# Anderson's bound from overlapping clusters, with boundary terms: 6 electrons in 5 orbitals of formyl fluoride with its C–H bond stretched to 1.25 Å

Formyl fluoride (CHFO, SMILES O=CF), with its C–H bond stretched from 1.10 to 1.25 Å. Bond lengths in Å: O–C 1.17. We keep 6 electrons in 5 atom-centred combinations of RHF/def2-SVP orbitals, and freeze the other 18. They are 1 = p(F), 2 = p(O), 3 = p(C), 4 = sp(C→H), 5 = s(H). Only the Coulomb integrals (pp|qq) and the larger exchange integrals (pq|pq) are kept, and the mean field of the others is included in h. Off-diagonal elements of h that are smaller than 40 millihartree are dropped.

H = Σ h_pq E_pq + ½ Σ (pq|rs) (E_pq E_rs − δ_qr E_ps), where E_pq = a†_p↑ a_q↑ + a†_p↓ a_q↓. It is defined by these rounded integrals, in units of 10 millihartree, with h_pq = h_qp and (pq|rs) = (qp|rs) = (rs|pq). Any others are zero.
h11 = −271, h22 = −224, h33 = −251, h44 = −267, h55 = −199, h13 = −12, h23 = −18, h45 = −34
(11|11) = 92, (11|22) = 23, (11|33) = 35, (11|44) = 34, (11|55) = 24, (22|22) = 83, (22|33) = 39, (22|44) = 35, (22|55) = 24, (33|33) = 65, (33|44) = 63, (33|55) = 35, (44|44) = 82, (44|55) = 47, (55|55) = 74
(34|34) = 8

Proved bounds are rounded outwards, and the gaps between them come from the printed numbers. Means, estimates and other approximate numbers below are rounded one at a time, so a list of them can miss its exact total in the last digit, and one that shows as zero may just be small. The bounds and gains that are used to compare choices come from unrounded coefficients, so a proof with rounded ones can differ from them. Choices that are combined are tuned again together, so their gains do not simply add.

The aim is to bound the lowest energy E of 6 electrons from below. If H is a sum of terms H_c on small clusters, and each has the lowest level e_c, then every H_c − e_c is a sum of squares, and E ≥ Σ e_c. Let z1 = E_11 − 1 be the excess of electrons in orbital 1, S1 its spin, T12 = E_12 + E_21 a hop and P12 = (E_12² + E_21²)/2 a pair hop, and so on.

## A trial state

For an upper bound use a Gutzwiller state ψ. Start from the determinant with these molecular orbitals, given as unnormalized combinations of orbitals 1 to 5:
two electrons in each of (10, −1, 1, 0, 0), (0, 5, 2, 0, 0) and (0, 0, 0, 10, 9)
Expand it in occupations of the original orbitals, and multiply each term by g_p for every doubly occupied p, with g = (0.6, 0.4, 1, 0.8, 0.8).
Summing exactly over its determinants gives ⟨z⟩ ≈ (0.93, 0.28, −0.22, 0.08, −0.08) and E ≤ −1003.38.

## Making H short-ranged

Choose a few clusters so that every hop and exchange integral lies in one, preferring those whose couplings are strong and share an orbital: A = {1, 2, 3}, B = {1, 3, 4}, C = {2, 3, 4} and D = {3, 4, 5}. We allow at most four clusters of three orbitals, and stop sooner if an extra one would add little in that respect.
In terms of the z, H has the constant −857, the linear terms −109 z1 − 61.5 z2 − 50.5 z3 − 51 z4 − 32 z5, and the repulsion ½ Σ J_pq z_p z_q, with J_pq = (pp|qq) − ½ (pq|pq) for p ≠ q and J_pp = (pp|pp). An exchange integral also contributes (pq|pq)(P_pq − 2 S_p·S_q). The repulsion reaches beyond the clusters, so split it into a part that fits inside them and a long-ranged part W(z) that is a sum of squares when the charges add up to zero. The more is kept inside, the less is lost with W. Tuned numerically for clusters that share each term equally, and rounded, the part inside is
36.3 z1² + 37.9 z2² + 5.2 z3² + 0.2 z4² + 11.2 z5² + 10.9 z1 z2 + 2 z1 z3 − 0.8 z1 z4 + 9 z2 z3 − 1.1 z2 z4 − 5.2 z3 z4 − 16.1 z3 z5 − 19.2 z4 z5
Exact elimination shows that the rest, W, is nonnegative for charges that add up to zero. So W(z − m) ≥ 0 for m = (0.9, 0.3, −0.2, 0.1, −0.1), which is near ⟨z⟩ and has the same sum as z. Dropping that square leaves W(z) − W(z − m), which has at most a constant and terms that are linear in z. Since Σ z = 1, we can also take a tuned chemical potential μ = −19 from every linear term and put it in the constant, which matters because the number of electrons in a cluster is not fixed. Then
H ≥ −881.877 − 74.43 z1 − 34.24 z2 − 2.41 z3 − 1.15 z4 + 7.04 z5 + 36.3 z1² + 37.9 z2² + 5.2 z3² + 0.2 z4² + 11.2 z5² + 10.9 z1 z2 + 2 z1 z3 − 0.8 z1 z4 + 9 z2 z3 − 1.1 z2 z4 − 5.2 z3 z4 − 16.1 z3 z5 − 19.2 z4 z5 − 12 T13 − 18 T23 − 16 S3·S4 + 8 P34 − 34 T45

## Equal shares

Divide each term about equally among the clusters that contain it:
HA = −37.2 z1 − 17.1 z2 − 0.6 z3 + 18.1 z1² + 18.9 z2² + 1.3 z3² + 10.9 z1 z2 + z1 z3 − 6 T13 + 4.5 z2 z3 − 9 T23
HB = −37.23 z1 − 0.6 z3 − 0.4 z4 + 18.2 z1² + 1.3 z3² + 0.1 z4² + z1 z3 − 6 T13 − 0.8 z1 z4 − 1.7 z3 z4 − 5.3 S3·S4 + 2.7 P34
HC = −17.14 z2 − 0.6 z3 − 0.4 z4 + 19 z2² + 1.3 z3² + 0.1 z4² + 4.5 z2 z3 − 9 T23 − 1.1 z2 z4 − 1.7 z3 z4 − 5.3 S3·S4 + 2.7 P34
HD = −0.61 z3 − 0.35 z4 + 7.04 z5 + 1.3 z3² + 11.2 z5² − 1.8 z3 z4 − 5.4 S3·S4 + 2.6 P34 − 16.1 z3 z5 − 19.2 z4 z5 − 34 T45

| cluster | lowest level, rounded down, with its three best numbers of electrons |
| --- | --- |
| A | −24.71 with 3 (doublet); −33.06 with 4 (singlet); −22.76 with 5 (doublet) |
| B | −21.89 with 2 (singlet); −21.97 with 4 (singlet); −21.88 with 5 (doublet) |
| C | −14.63 with 2 (singlet); −15.05 with 3 (doublet); −15.08 with 4 (singlet) |
| D | −54.77 with 2 (singlet); −54.79 with 3 (doublet); −54.03 with 4 (singlet) |

So E ≥ −881.877 − 33.06 − 21.97 − 15.08 − 54.79 = −1006.777.

## Where the clusters disagree

The bound can be low because we dropped a square, or because the separate ground states of the clusters fail to fit together into one state of all the electrons. To fit, they must at least agree about the orbitals that they share. We compare seven types of operator on those orbitals: charges, squared charges, products of charges, hops, spin couplings, pair hops and hops times charges, by which we mean (z_p + z_q) T_pq. Here are the means in those ground states, for up to three operators of each type, on which they differ most.

| operator | in each cluster | in ψ |
| --- | --- | --- |
| z2 | 0.20 in A, 0.39 in C | 0.28 |
| z3 | −0.14 in A, −0.67 in B, −0.38 in C, 0.00 in D | −0.22 |
| z4 | 0.81 in B, 0.99 in C, 0.07 in D | 0.08 |
| z2² | 0.35 in A, 0.47 in C | 0.38 |
| z3² | 0.36 in A, 0.87 in B, 0.47 in C, 0.00 in D | 0.38 |
| z4² | 1.00 in B, 1.00 in C, 0.39 in D | 0.40 |
| z1 z3 | −0.17 in A, −0.68 in B | −0.25 |
| T13 | 0.54 in A, 0.94 in B | 0.56 |
| S1·S3 | −0.02 in A, −0.10 in B | −0.02 |
| P13 | 0.02 in A, 0.07 in B | 0.02 |
| (z1 + z3) T13 | 0.29 in A, 0.00 in B | 0.28 |
| z2 z3 | −0.32 in A, −0.46 in C | −0.34 |
| S2·S3 | −0.46 in A, −0.40 in C | −0.44 |
| (z2 + z3) T23 | 0.06 in A, 0.00 in C | 0.06 |
| z3 z4 | −0.87 in B, −0.39 in C, 0.00 in D | −0.02 |
| P34 | −0.55 in B, −0.09 in C, 0.00 in D | 0.00 |

Adding x times an operator to one cluster and taking it from another leaves the sum unchanged. To first order it raises the bound by x times the difference of the means, so it should be added where its mean is larger. But that holds only until another level of a cluster becomes its lowest, which can be almost at once, as tuning μ tends to leave two levels nearly tied. So the means are only a guide. Even operators that aren't in H can be moved.

Here is the bound when some types of operator may be moved in the best way, with μ and the split of the repulsion tuned again each time (computed, not proved). With exactly equal shares it is about −1006.64, and all the types together would give about −1003.92. To find which of them matter, add them one at a time, best first. Stop at four, or once all the rest would gain less than 1 millihartree or 8% of the remaining gap to the upper bound. Besides rounding, two things can make a proof fall short of these bounds: its tuning favours small coefficients, and leaves W a safety margin.

Alone: charges, −1005.10; squared charges, −1006.18; products of charges, −1005.47; hops, −1006.52; spin couplings, −1006.05; pair hops, −1006.25; hops times charges, −1006.29. Take the charges.

Adding next: squared charges, −1005.08; products of charges, −1005.04; hops, −1005.09; spin couplings, −1004.70; pair hops, −1004.89; hops times charges, −1005.10. Take the spin couplings.

Adding next: squared charges, −1004.41; products of charges, −1004.59; hops, −1004.64; pair hops, −1004.05; hops times charges, −1004.58. Take the pair hops.

Adding next: squared charges, −1003.96; products of charges, −1004.00; hops, −1004.00; hops times charges, −1003.99. Take the squared charges.

## A second bound

Tuned again for that choice, and rounded, the part inside is
36.6 z1² + 32.1 z2² + 2 z3² + 10.8 z4² + 20.2 z5² + 4.3 z1 z2 − 4.8 z1 z3 − 3.4 z1 z4 − 0.8 z2 z3 − 2.4 z2 z4 + 0.6 z3 z4 − 10 z3 z5
Exact elimination shows that the new W is also nonnegative for charges that add up to zero. With the same m, and μ = −6.1,
H ≥ −869.617 − 86.99 z1 − 39.55 z2 − 7.5 z3 − 10.36 z4 − 4.76 z5 + 36.6 z1² + 32.1 z2² + 2 z3² + 10.8 z4² + 20.2 z5² + 4.3 z1 z2 − 4.8 z1 z3 − 3.4 z1 z4 − 0.8 z2 z3 − 2.4 z2 z4 + 0.6 z3 z4 − 10 z3 z5 − 12 T13 − 18 T23 − 16 S3·S4 + 8 P34 − 34 T45

Letting the charges, spin couplings, pair hops and squared charges move, and rounding, gives
HA = −43.5 z1 − 19.8 z2 − 1.7 z3 + 18.3 z1² + 16.1 z2² + 0.1 z3² + 4.3 z1 z2 − 2.4 z1 z3 − 6 T13 − 0.4 z2 z3 − 9 T23 − 0.3 S2·S3 + 0.6 P23
HB = −43.49 z1 + z3 + 3.2 z4 + 18.3 z1² + 0.1 z3² − 2.4 z1 z3 − 6 T13 − 3.4 z1 z4 + 0.2 z3 z4
HC = −19.75 z2 − 5.9 z3 + 0.8 z4 + 16 z2² + 1.5 z3² − 0.4 z2 z3 − 9 T23 + 0.3 S2·S3 − 0.6 P23 − 2.4 z2 z4 + 0.2 z3 z4 − 3.1 S3·S4 + 0.6 P34
HD = −0.9 z3 − 14.36 z4 − 4.76 z5 + 0.3 z3² + 10.8 z4² + 20.2 z5² + 0.2 z3 z4 − 12.9 S3·S4 + 7.4 P34 − 10 z3 z5 − 34 T45

| cluster | lowest level, rounded down, with its three best numbers of electrons |
| --- | --- |
| A | −39.48 with 4 (singlet); −36.65 with 5 (doublet); −29 with 6 (singlet) |
| B | −26.5 with 2 (singlet); −26.57 with 4 (singlet); −26.55 with 5 (doublet) |
| C | −13.51 with 2 (singlet); −13.45 with 3 (doublet); −13.47 with 4 (triplet) |
| D | −54.98 with 2 (singlet); −54.98 with 3 (doublet); −54.99 with 4 (singlet) |

So E ≥ −869.617 − 39.48 − 26.57 − 13.51 − 54.99 = −1004.167.

The lower bound is at most 0.79 below the upper bound. Evaluating each nonnegative part in ψ shows where that slack lies.

| part | slack |
| --- | --- |
| the dropped square W(z − m) | 0.03 |
| cluster A, above its lowest level | 0.03 |
| cluster B, above its lowest level | 0.08 |
| cluster C, above its lowest level | 0.18 |
| cluster D, above its lowest level | 0.45 |
| rounding of the total and of the rows above | 0.02 |

## Result

So, rounding outwards, −1004.17 ≤ E ≤ −1003.38 is proved for this Hamiltonian. The window is 0.79 wide (about 7.9 millihartree). Diagonalizing in floating point gives E ≈ −1003.86, which isn't part of the proof.

# The same method for 6 electrons in 5 orbitals of formyl fluoride with its C–H bond stretched to 1.70 Å

Formyl fluoride (CHFO, SMILES O=CF), with its C–H bond stretched from 1.10 to 1.70 Å. Bond lengths in Å: O–C 1.17. We keep 6 electrons in 5 atom-centred combinations of RHF/def2-SVP orbitals, and freeze the other 18. They are 1 = p(F), 2 = p(O), 3 = p(C), 4 = sp(C→H), 5 = s(H). Only the Coulomb integrals (pp|qq) and the larger exchange integrals (pq|pq) are kept, and the mean field of the others is included in h. Off-diagonal elements of h that are smaller than 40 millihartree are dropped.

H = Σ h_pq E_pq + ½ Σ (pq|rs) (E_pq E_rs − δ_qr E_ps), where E_pq = a†_p↑ a_q↑ + a†_p↓ a_q↓. It is defined by these rounded integrals, in units of 10 millihartree, with h_pq = h_qp and (pq|rs) = (qp|rs) = (rs|pq). Any others are zero.
h11 = −270, h22 = −223, h33 = −242, h44 = −253, h55 = −181, h13 = −12, h23 = −18, h45 = −19
(11|11) = 92, (11|22) = 23, (11|33) = 35, (11|44) = 34, (11|55) = 22, (22|22) = 83, (22|33) = 39, (22|44) = 34, (22|55) = 22, (33|33) = 66, (33|44) = 59, (33|55) = 29, (44|44) = 74, (44|55) = 37, (55|55) = 65
(34|34) = 7

The aim is to bound the lowest energy E of 6 electrons from below.

## A trial state

For an upper bound use a Gutzwiller state ψ. Start from the determinant with these molecular orbitals, given as unnormalized combinations of orbitals 1 to 5:
two electrons in each of (20, −1, 2, 0, 0), (0, 5, 2, 0, 0) and (0, 0, 0, 20, 17)
Expand it in occupations of the original orbitals, and multiply each term by g_p for every doubly occupied p, with g = (0.6, 0.45, 0.95, 0.65, 0.65).
Summing exactly over its determinants gives ⟨z⟩ ≈ (0.95, 0.34, −0.29, 0.10, −0.10) and E ≤ −956.82.

## Making H short-ranged

Choose a few clusters so that every hop and exchange integral lies in one, preferring those whose couplings are strong and share an orbital: A = {1, 2, 3}, B = {1, 3, 4}, C = {2, 3, 4} and D = {3, 4, 5}. We allow at most four clusters of three orbitals, and stop sooner if an extra one would add little in that respect.
In terms of the z, H has the constant −838.5, the linear terms −110 z1 − 63.5 z2 − 50.5 z3 − 55.5 z4 − 38.5 z5, and the repulsion ½ Σ J_pq z_p z_q, with J_pq = (pp|qq) − ½ (pq|pq) for p ≠ q and J_pp = (pp|pp). An exchange integral also contributes (pq|pq)(P_pq − 2 S_p·S_q). The repulsion reaches beyond the clusters, so split it into a part that fits inside them and a long-ranged part W(z) that is a sum of squares when the charges add up to zero. Tuned numerically for clusters that share each term equally, and rounded, the part inside is
38.8 z1² + 35.7 z2² + 6.4 z3² + 4.5 z4² + 12.8 z5² + 10.2 z1 z2 + 2 z1 z3 + 0.9 z1 z4 + 7 z2 z3 + 0.6 z2 z4 − 0.6 z3 z4 − 15.4 z3 z5 − 15 z4 z5
Exact elimination shows that the rest, W, is nonnegative for charges that add up to zero. So W(z − m) ≥ 0 for m = (1, 0.3, −0.3, 0.1, −0.1), which is near ⟨z⟩ and has the same sum as z. Dropping that square leaves W(z) − W(z − m), which has at most a constant and terms that are linear in z. Since Σ z = 1, we can also take a tuned chemical potential μ = −22.3 from every linear term and put it in the constant, which matters because the number of electrons in a cluster is not fixed. Then
H ≥ −863.079 − 78.25 z1 − 33.38 z2 − 0.39 z3 − 5.61 z4 + 0.34 z5 + 38.8 z1² + 35.7 z2² + 6.4 z3² + 4.5 z4² + 12.8 z5² + 10.2 z1 z2 + 2 z1 z3 + 0.9 z1 z4 + 7 z2 z3 + 0.6 z2 z4 − 0.6 z3 z4 − 15.4 z3 z5 − 15 z4 z5 − 12 T13 − 18 T23 − 14 S3·S4 + 7 P34 − 19 T45

## Equal shares

Divide each term about equally among the clusters that contain it:
HA = −39.1 z1 − 16.7 z2 − 0.1 z3 + 19.4 z1² + 17.9 z2² + 1.6 z3² + 10.2 z1 z2 + z1 z3 − 6 T13 + 3.5 z2 z3 − 9 T23
HB = −39.15 z1 − 0.1 z3 − 1.9 z4 + 19.4 z1² + 1.6 z3² + 1.5 z4² + z1 z3 − 6 T13 + 0.9 z1 z4 − 0.2 z3 z4 − 4.7 S3·S4 + 2.3 P34
HC = −16.68 z2 − 0.1 z3 − 1.9 z4 + 17.8 z2² + 1.6 z3² + 1.5 z4² + 3.5 z2 z3 − 9 T23 + 0.6 z2 z4 − 0.2 z3 z4 − 4.7 S3·S4 + 2.3 P34
HD = −0.09 z3 − 1.81 z4 + 0.34 z5 + 1.6 z3² + 1.5 z4² + 12.8 z5² − 0.2 z3 z4 − 4.6 S3·S4 + 2.4 P34 − 15.4 z3 z5 − 15 z4 z5 − 19 T45

| cluster | lowest level, rounded down, with its three best numbers of electrons |
| --- | --- |
| A | −25.39 with 3 (doublet); −33.65 with 4 (singlet); −23.15 with 5 (doublet) |
| B | −22.42 with 3 (doublet); −22.43 with 4 (triplet); −20.91 with 5 (doublet) |
| C | −11.78 with 2 (singlet); −14.99 with 3 (doublet); −15.04 with 4 (singlet) |
| D | −26.19 with 2 (singlet); −26.2 with 3 (doublet); −25.6 with 4 (singlet) |

So E ≥ −863.079 − 33.65 − 22.43 − 15.04 − 26.2 = −960.399.

## Where the clusters disagree

The bound can be low because we dropped a square, or because the separate ground states of the clusters fail to fit together into one state of all the electrons. Here are the means in those ground states, for up to three operators of each type, on which they differ most.

| operator | in each cluster | in ψ |
| --- | --- | --- |
| z2 | 0.22 in A, 0.38 in C | 0.34 |
| z3 | −0.15 in A, 0.06 in B, −0.37 in C, 0.00 in D | −0.29 |
| z4 | 0.00 in B, 0.99 in C, 0.02 in D | 0.10 |
| z2² | 0.36 in A, 0.46 in C | 0.42 |
| z3² | 0.36 in A, 0.06 in B, 0.46 in C, 0.00 in D | 0.41 |
| z4² | 0.00 in B, 1.00 in C, 0.32 in D | 0.31 |
| z1 z3 | −0.19 in A, 0.00 in B | −0.31 |
| T13 | 0.53 in A, 0.47 in B | 0.50 |
| (z1 + z3) T13 | 0.28 in A, 0.47 in B | 0.21 |
| z2 z3 | −0.33 in A, −0.45 in C | −0.39 |
| S2·S3 | −0.46 in A, −0.41 in C | −0.42 |
| (z2 + z3) T23 | 0.06 in A, 0.00 in C | 0.05 |
| z3 z4 | 0.00 in B, −0.38 in C, 0.00 in D | −0.03 |
| S3·S4 | 0.24 in B, 0.00 in C, 0.04 in D | 0.00 |
| P34 | 0.00 in B, −0.08 in C, 0.00 in D | 0.00 |

Here is the bound when some types of operator may be moved in the best way, with μ and the split of the repulsion tuned again each time (computed, not proved). With exactly equal shares it is about −960.26, and all the types together would give about −957.44.

Alone: charges, −958.44; squared charges, −959.65; products of charges, −958.99; hops, −960.10; spin couplings, −959.73; pair hops, −960.03; hops times charges, −959.89. Take the charges.

Adding next: squared charges, −958.40; products of charges, −958.34; hops, −958.42; spin couplings, −958.09; pair hops, −958.30; hops times charges, −958.43. Take the spin couplings.

Adding next: squared charges, −957.87; products of charges, −957.96; hops, −958.04; pair hops, −957.67; hops times charges, −958.03. Take the pair hops.

Adding next: squared charges, −957.52; products of charges, −957.65; hops, −957.62; hops times charges, −957.57. Take the squared charges.

## A second bound

Tuned again for that choice, and rounded, the part inside is
34.7 z1² + 30.2 z2² + 4.4 z3² + 10.7 z4² + 21.8 z5² + 0.4 z1 z2 − 4.9 z1 z3 − 3.6 z1 z4 − 0.9 z2 z3 − 3.6 z2 z4 + 0.6 z3 z4 − 10.3 z3 z5
Exact elimination shows that the new W is also nonnegative for charges that add up to zero. With the same m, and μ = −5.8,
H ≥ −851.97 − 85.23 z1 − 38.73 z2 − 8.43 z3 − 15.73 z4 − 14.33 z5 + 34.7 z1² + 30.2 z2² + 4.4 z3² + 10.7 z4² + 21.8 z5² + 0.4 z1 z2 − 4.9 z1 z3 − 3.6 z1 z4 − 0.9 z2 z3 − 3.6 z2 z4 + 0.6 z3 z4 − 10.3 z3 z5 − 12 T13 − 18 T23 − 14 S3·S4 + 7 P34 − 19 T45

Letting the charges, spin couplings, pair hops and squared charges move, and rounding, gives
HA = −42.6 z1 − 16.6 z2 − 1.8 z3 + 17.4 z1² + 15.1 z2² + 3.9 z3² + 0.4 z1 z2 − 2.5 z1 z3 − 6 T13 − 0.5 z2 z3 − 9 T23 − 4.4 S2·S3 + 0.9 P23
HB = −42.63 z1 + 1.1 z3 + 3.4 z4 + 17.3 z1² + 0.1 z3² − 2.4 z1 z3 − 6 T13 − 3.6 z1 z4 + 0.2 z3 z4
HC = −22.13 z2 − 7 z3 + 1.2 z4 + 15.1 z2² − 0.4 z2 z3 − 9 T23 + 4.4 S2·S3 − 0.9 P23 − 3.6 z2 z4 + 0.2 z3 z4 − 5.7 S3·S4 + 0.4 P34
HD = −0.73 z3 − 20.33 z4 − 14.33 z5 + 0.4 z3² + 10.7 z4² + 21.8 z5² + 0.2 z3 z4 − 8.3 S3·S4 + 6.6 P34 − 10.3 z3 z5 − 19 T45

| cluster | lowest level, rounded down, with its three best numbers of electrons |
| --- | --- |
| A | −36.55 with 4 (singlet); −35.5 with 5 (doublet); −27.2 with 6 (singlet) |
| B | −26.74 with 2 (singlet); −26.71 with 3 (doublet); −26.78 with 4 (singlet) |
| C | −16.85 with 2 (singlet); −16.81 with 3 (doublet); −16.77 with 4 (singlet) |
| D | −25.57 with 3 (doublet); −25.75 with 4 (singlet); −25.75 with 5 (doublet) |

So E ≥ −851.97 − 36.55 − 26.78 − 16.85 − 25.75 = −957.9.

The lower bound is at most 1.08 below the upper bound.

| part | slack |
| --- | --- |
| the dropped square W(z − m) | 0.00 |
| cluster A, above its lowest level | 0.04 |
| cluster B, above its lowest level | 0.15 |
| cluster C, above its lowest level | 0.26 |
| cluster D, above its lowest level | 0.62 |
| rounding of the total and of the rows above | 0.01 |

## Result

So −957.90 ≤ E ≤ −956.82 is proved for this Hamiltonian. The window is 1.08 wide (about 11 millihartree). Diagonalizing in floating point gives E ≈ −957.36, which isn't part of the proof.

# The same method for 6 electrons in 5 orbitals of formyl fluoride with its C–H bond stretched to 2.35 Å

Formyl fluoride (CHFO, SMILES O=CF), with its C–H bond stretched from 1.10 to 2.35 Å. Bond lengths in Å: O–C 1.17. We keep 6 electrons in 5 atom-centred combinations of RHF/def2-SVP orbitals, and freeze the other 18. They are 1 = p(F), 2 = p(O), 3 = p(C), 4 = sp(C→H), 5 = s(H). Only the Coulomb integrals (pp|qq) and the larger exchange integrals (pq|pq) are kept, and the mean field of the others is included in h. Off-diagonal elements of h that are smaller than 40 millihartree are dropped.

H = Σ h_pq E_pq + ½ Σ (pq|rs) (E_pq E_rs − δ_qr E_ps), where E_pq = a†_p↑ a_q↑ + a†_p↓ a_q↓. It is defined by these rounded integrals, in units of 10 millihartree, with h_pq = h_qp and (pq|rs) = (qp|rs) = (rs|pq). Any others are zero.
h11 = −269, h22 = −224, h33 = −235, h44 = −239, h55 = −161, h13 = −12, h23 = −18, h45 = −11
(11|11) = 92, (11|22) = 23, (11|33) = 35, (11|44) = 33, (11|55) = 20, (22|22) = 83, (22|33) = 39, (22|44) = 34, (22|55) = 20, (33|33) = 66, (33|44) = 56, (33|55) = 23, (44|44) = 67, (44|55) = 28, (55|55) = 56
(34|34) = 7

The aim is to bound the lowest energy E of 6 electrons from below.

## A trial state

For an upper bound use a Gutzwiller state ψ. Start from the determinant with these molecular orbitals, given as unnormalized combinations of orbitals 1 to 5:
two electrons in each of (20, −1, 2, 0, 0), (0, 5, 2, 0, 0) and (0, 0, 0, 20, 17)
Expand it in occupations of the original orbitals, and multiply each term by g_p for every doubly occupied p, with g = (0.6, 0.45, 0.95, 0.5, 0.5).
Summing exactly over its determinants gives ⟨z⟩ ≈ (0.95, 0.34, −0.29, 0.07, −0.07) and E ≤ −926.79.

## Making H short-ranged

Choose a few clusters so that every hop and exchange integral lies in one, preferring those whose couplings are strong and share an orbital: A = {1, 2, 3}, B = {1, 3, 4}, C = {2, 3, 4} and D = {3, 4, 5}. We allow at most four clusters of three orbitals, and stop sooner if an extra one would add little in that respect.
In terms of the z, H has the constant −820.5, the linear terms −112 z1 − 66.5 z2 − 52.5 z3 − 58 z4 − 42 z5, and the repulsion ½ Σ J_pq z_p z_q, with J_pq = (pp|qq) − ½ (pq|pq) for p ≠ q and J_pp = (pp|pp). An exchange integral also contributes (pq|pq)(P_pq − 2 S_p·S_q). The repulsion reaches beyond the clusters, so split it into a part that fits inside them and a long-ranged part W(z) that is a sum of squares when the charges add up to zero. Tuned numerically for clusters that share each term equally, and rounded, the part inside is
37.6 z1² + 31.1 z2² + 4.6 z3² + 7.1 z4² + 15.2 z5² + 6.2 z1 z2 + 0.4 z1 z3 + 0.2 z1 z4 + 0.3 z2 z3 − 0.9 z2 z4 − 0.5 z3 z4 − 15 z3 z5 − 10.6 z4 z5
Exact elimination shows that the rest, W, is nonnegative for charges that add up to zero. So W(z − m) ≥ 0 for m = (1, 0.3, −0.3, 0.1, −0.1), which is near ⟨z⟩ and has the same sum as z. Dropping that square leaves W(z) − W(z − m), which has at most a constant and terms that are linear in z. Since Σ z = 1, we can also take a tuned chemical potential μ = −22.8 from every linear term and put it in the constant, which matters because the number of electrons in a cluster is not fixed. Then
H ≥ −847.652 − 76.46 z1 − 30.78 z2 + 0.97 z3 − 6.41 z4 − 3.3 z5 + 37.6 z1² + 31.1 z2² + 4.6 z3² + 7.1 z4² + 15.2 z5² + 6.2 z1 z2 + 0.4 z1 z3 + 0.2 z1 z4 + 0.3 z2 z3 − 0.9 z2 z4 − 0.5 z3 z4 − 15 z3 z5 − 10.6 z4 z5 − 12 T13 − 18 T23 − 14 S3·S4 + 7 P34 − 11 T45

## Equal shares

Divide each term about equally among the clusters that contain it:
HA = −38.2 z1 − 15.4 z2 + 0.2 z3 + 18.8 z1² + 15.6 z2² + 1.1 z3² + 6.2 z1 z2 + 0.2 z1 z3 − 6 T13 + 0.1 z2 z3 − 9 T23
HB = −38.26 z1 + 0.2 z3 − 2.1 z4 + 18.8 z1² + 1.1 z3² + 2.4 z4² + 0.2 z1 z3 − 6 T13 + 0.2 z1 z4 − 0.2 z3 z4 − 4.7 S3·S4 + 2.3 P34
HC = −15.38 z2 + 0.2 z3 − 2.1 z4 + 15.5 z2² + 1.1 z3² + 2.4 z4² + 0.2 z2 z3 − 9 T23 − 0.9 z2 z4 − 0.2 z3 z4 − 4.7 S3·S4 + 2.3 P34
HD = 0.37 z3 − 2.21 z4 − 3.3 z5 + 1.3 z3² + 2.3 z4² + 15.2 z5² − 0.1 z3 z4 − 4.6 S3·S4 + 2.4 P34 − 15 z3 z5 − 10.6 z4 z5 − 11 T45

| cluster | lowest level, rounded down, with its three best numbers of electrons |
| --- | --- |
| A | −25.09 with 3 (doublet); −33.67 with 4 (singlet); −25.3 with 5 (doublet) |
| B | −22.18 with 3 (doublet); −22.17 with 4 (triplet); −20.6 with 5 (doublet) |
| C | −9.52 with 2 (singlet); −14.4 with 3 (doublet); −14.32 with 4 (singlet) |
| D | −12.3 with 2 (singlet); −12.28 with 3 (doublet); −12.04 with 6 (singlet) |

So E ≥ −847.652 − 33.67 − 22.18 − 14.4 − 12.3 = −930.202.

## Where the clusters disagree

The bound can be low because we dropped a square, or because the separate ground states of the clusters fail to fit together into one state of all the electrons. Here are the means in those ground states, for up to three operators of each type, on which they differ most.

| operator | in each cluster | in ψ |
| --- | --- | --- |
| z2 | 0.26 in A, 0.35 in C | 0.34 |
| z3 | −0.19 in A, −0.86 in B, −0.35 in C, −1.00 in D | −0.29 |
| z4 | 0.00 in B, 0.00 in C, 0.17 in D | 0.07 |
| z1² | 0.93 in A, 0.86 in B | 0.95 |
| z3² | 0.38 in A, 0.86 in B, 0.43 in C, 1.00 in D | 0.41 |
| z4² | 0.00 in B, 0.00 in C, 0.29 in D | 0.21 |
| z1 z3 | −0.23 in A, −0.86 in B | −0.31 |
| T13 | 0.57 in A, 1.02 in B | 0.50 |
| S1·S3 | −0.03 in A, −0.10 in B | −0.02 |
| P13 | 0.02 in A, 0.07 in B | 0.02 |
| (z1 + z3) T13 | 0.28 in A, 0.00 in B | 0.21 |
| z2 z3 | −0.34 in A, −0.43 in C | −0.39 |
| S2·S3 | −0.44 in A, −0.42 in C | −0.42 |
| (z2 + z3) T23 | 0.07 in A, 0.00 in C | 0.05 |
| z3 z4 | 0.00 in B, 0.00 in C, −0.17 in D | −0.02 |
| S3·S4 | 0.01 in B, 0.05 in C, 0.00 in D | 0.00 |
| P34 | 0.00 in B, 0.00 in C, −0.03 in D | 0.00 |

Here is the bound when some types of operator may be moved in the best way, with μ and the split of the repulsion tuned again each time (computed, not proved). With exactly equal shares it is about −930.06, and all the types together would give about −927.53.

Alone: charges, −928.49; squared charges, −929.67; products of charges, −929.30; hops, −929.99; spin couplings, −929.67; pair hops, −929.90; hops times charges, −929.71. Take the charges.

Adding next: squared charges, −928.39; products of charges, −928.39; hops, −928.48; spin couplings, −928.18; pair hops, −928.39; hops times charges, −928.46. Take the spin couplings.

Adding next: squared charges, −927.93; products of charges, −928.08; hops, −928.16; pair hops, −927.91; hops times charges, −928.12. Take the pair hops.

Adding next: squared charges, −927.66; products of charges, −927.87; hops, −927.81; hops times charges, −927.79. Take the squared charges.

## A second bound

Tuned again for that choice, and rounded, the part inside is
33.7 z1² + 29.2 z2² + 7.6 z3² + 7 z4² + 20.2 z5² − 1.5 z1 z2 − 2.6 z1 z3 − 5.7 z1 z4 + 1.4 z2 z3 − 4.7 z2 z4 + 0.7 z3 z4 − 10.1 z3 z5 − 6.2 z4 z5
Exact elimination shows that the new W is also nonnegative for charges that add up to zero. With the same m, and μ = −17.8,
H ≥ −848.55 − 71.66 z1 − 26.23 z2 + 0.81 z3 − 3.55 z4 − 6.27 z5 + 33.7 z1² + 29.2 z2² + 7.6 z3² + 7 z4² + 20.2 z5² − 1.5 z1 z2 − 2.6 z1 z3 − 5.7 z1 z4 + 1.4 z2 z3 − 4.7 z2 z4 + 0.7 z3 z4 − 10.1 z3 z5 − 6.2 z4 z5 − 12 T13 − 18 T23 − 14 S3·S4 + 7 P34 − 11 T45

Letting the charges, spin couplings, pair hops and squared charges move, and rounding, gives
HA = −29.2 z1 − 2.7 z2 + 9.1 z3 + 16.9 z1² + 14.6 z2² + 6.6 z3² − 1.5 z1 z2 − 1.3 z1 z3 − 6 T13 − 0.1 P13 + 0.7 z2 z3 − 9 T23 − 6.1 S2·S3 + 1.1 P23
HB = −42.46 z1 − 0.1 z3 + 5.3 z4 + 16.8 z1² + 0.1 z4² − 1.3 z1 z3 − 6 T13 + 0.1 P13 − 5.7 z1 z4 + 0.2 z3 z4 + 0.1 P34
HC = −23.53 z2 − 7.8 z3 + 1.6 z4 + 14.6 z2² + 0.6 z3² − 0.1 z4² + 0.7 z2 z3 − 9 T23 + 6.1 S2·S3 − 1.1 P23 − 4.7 z2 z4 + 0.2 z3 z4 − 8.8 S3·S4 + 0.8 P34
HD = −0.39 z3 − 10.45 z4 − 6.27 z5 + 0.4 z3² + 7 z4² + 20.2 z5² + 0.3 z3 z4 − 5.2 S3·S4 + 6.1 P34 − 10.1 z3 z5 − 6.2 z4 z5 − 11 T45

| cluster | lowest level, rounded down, with its three best numbers of electrons |
| --- | --- |
| A | −20.86 with 3 (doublet); −22.5 with 4 (singlet); −9.71 with 5 (doublet) |
| B | −27.06 with 4 (singlet); −27.07 with 5 (doublet); −27.16 with 6 (singlet) |
| C | −18.48 with 2 (singlet); −18.41 with 5 (doublet); −18.43 with 6 (singlet) |
| D | −11.25 with 2 (singlet); −11.3 with 3 (doublet); −11.28 with 4 (singlet) |

So E ≥ −848.55 − 22.5 − 27.16 − 18.48 − 11.3 = −927.99.

The lower bound is at most 1.20 below the upper bound.

| part | slack |
| --- | --- |
| the dropped square W(z − m) | 0.05 |
| cluster A, above its lowest level | 0.04 |
| cluster B, above its lowest level | 0.20 |
| cluster C, above its lowest level | 0.48 |
| cluster D, above its lowest level | 0.42 |
| rounding of the total and of the rows above | 0.01 |

## Result

So −927.99 ≤ E ≤ −926.79 is proved for this Hamiltonian. The window is 1.20 wide (about 12 millihartree). Diagonalizing in floating point gives E ≈ −927.41, which isn't part of the proof.